Two strictly correlated electrons in an exponential cloud with an exponential core

In continuous three-dimensional space, two electrons have a density ρ that is the sum of a part ∝ exp(−2r), holding 1.5, and a part ∝ exp(−r), holding 0.5. Pairs at distance d repel with w = exp(−d/2)/d. V is the least mean repulsion of any plan, a joint distribution of the two positions with density ρ.

Bounds on the repulsion are rounded outwards (lower ones down, upper ones up). Gaps come from the printed numbers.

The distance is at most r₁ + r₂, with equality on opposite sides of the centre. Its mean is therefore at most ∫rρ = 1.5·1.5 + 0.5·3 = 3.75, and as w is falling and convex, V ≥ w(∫rρ) ≥ 0.0408. Convexity also makes it best to match small radii with large ones, since swapping partners brings two distances closer together whenever one pair has both larger radii. With N(r) the mean number within r, the optimal plan has N(r₁) = t and N(r₂) = 2 − t, for t uniform in (0, 1). The two radii meet at r = 1.55.

To bound its energy, cut t into K equal slices. Since w is convex, a pair's mean repulsion in a slice is at least w at its mean distance (Jensen), and at most the chord of w there, drawn across all distances that the positions' ranges allow (w at the least, if they are unbounded). For K = 5, with the chords from unrounded radii:
t | inner radius | outer radius | mean distance | repulsion ≥ | ≤
0 to 0.2 | 0 to 0.611 | 3.53 to ∞ | 0.428 + 4.86 | 0.0134 | 0.0485
0.2 to 0.4 | 0.611 to 0.860 | 2.67 to 3.53 | 0.7394 + 3.045 | 0.0398 | 0.0439
0.4 to 0.6 | 0.860 to 1.08 | 2.18 to 2.67 | 0.9718 + 2.405 | 0.0547 | 0.0573
0.6 to 0.8 | 1.08 to 1.31 | 1.83 to 2.18 | 1.19 + 2.00 | 0.0636 | 0.0656
0.8 to 1 | 1.31 to 1.55 | 1.55 to 1.83 | 1.4263 + 1.6856 | 0.0678 | 0.0697

Averaging over the slices, with the last upper bound standing for V in gap/V:
K | V ≥ | V ≤ | gap/V | time
1 | 0.0408 | 0.2973 | 527% | <0.01 s
2 | 0.0453 | 0.1013 | 115% | <0.01 s
5 | 0.04786 | 0.05700 | 19% | 0.01 s
20 | 0.04862 | 0.04926 | 1.3% | 0.03 s
100 | 0.048698 | 0.048730 | 0.066% | 0.2 s
500 | 0.04870310 | 0.04870479 | 0.0035% | 0.7 s

The dual certificate is the Kantorovich potential u, with u′(r) = w′(r + f), where f is the partner's radius, and u(∞) = 0. Then u(r₁) + u(r₂) − w(d) is greatest on the plan, where it equals 0.1626, so V = ∫ρu − 0.1626. Uncertified values:
r | N(r) | f | w(r + f) | u(r) | u(f)
0.18 | 0.009 | 7.61 | 0.0026 | 0.1625 | 0.0027
0.34 | 0.050 | 5.38 | 0.0100 | 0.1618 | 0.0107
0.54 | 0.152 | 3.887 | 0.0247 | 0.1594 | 0.0278
0.74 | 0.299 | 3.024 | 0.0405 | 0.1546 | 0.0485
0.92 | 0.453 | 2.515 | 0.0523 | 0.1480 | 0.0668
1.1 | 0.616 | 2.147 | 0.0607 | 0.1398 | 0.0835
1.2 | 0.706 | 1.982 | 0.0640 | 0.1348 | 0.0918
1.4 | 0.879 | 1.713 | 0.0677 | 0.1239 | 0.1064
1.6 | 1.038 | 1.501 | 0.0684 | 0.1127 | 0.1183
2 | 1.305 | 1.189 | 0.0637 | 0.0909 | 0.1354
2.7 | 1.611 | 0.847 | 0.0479 | 0.0595 | 0.1509
3.9 | 1.849 | 0.538 | 0.0245 | 0.0276 | 0.1595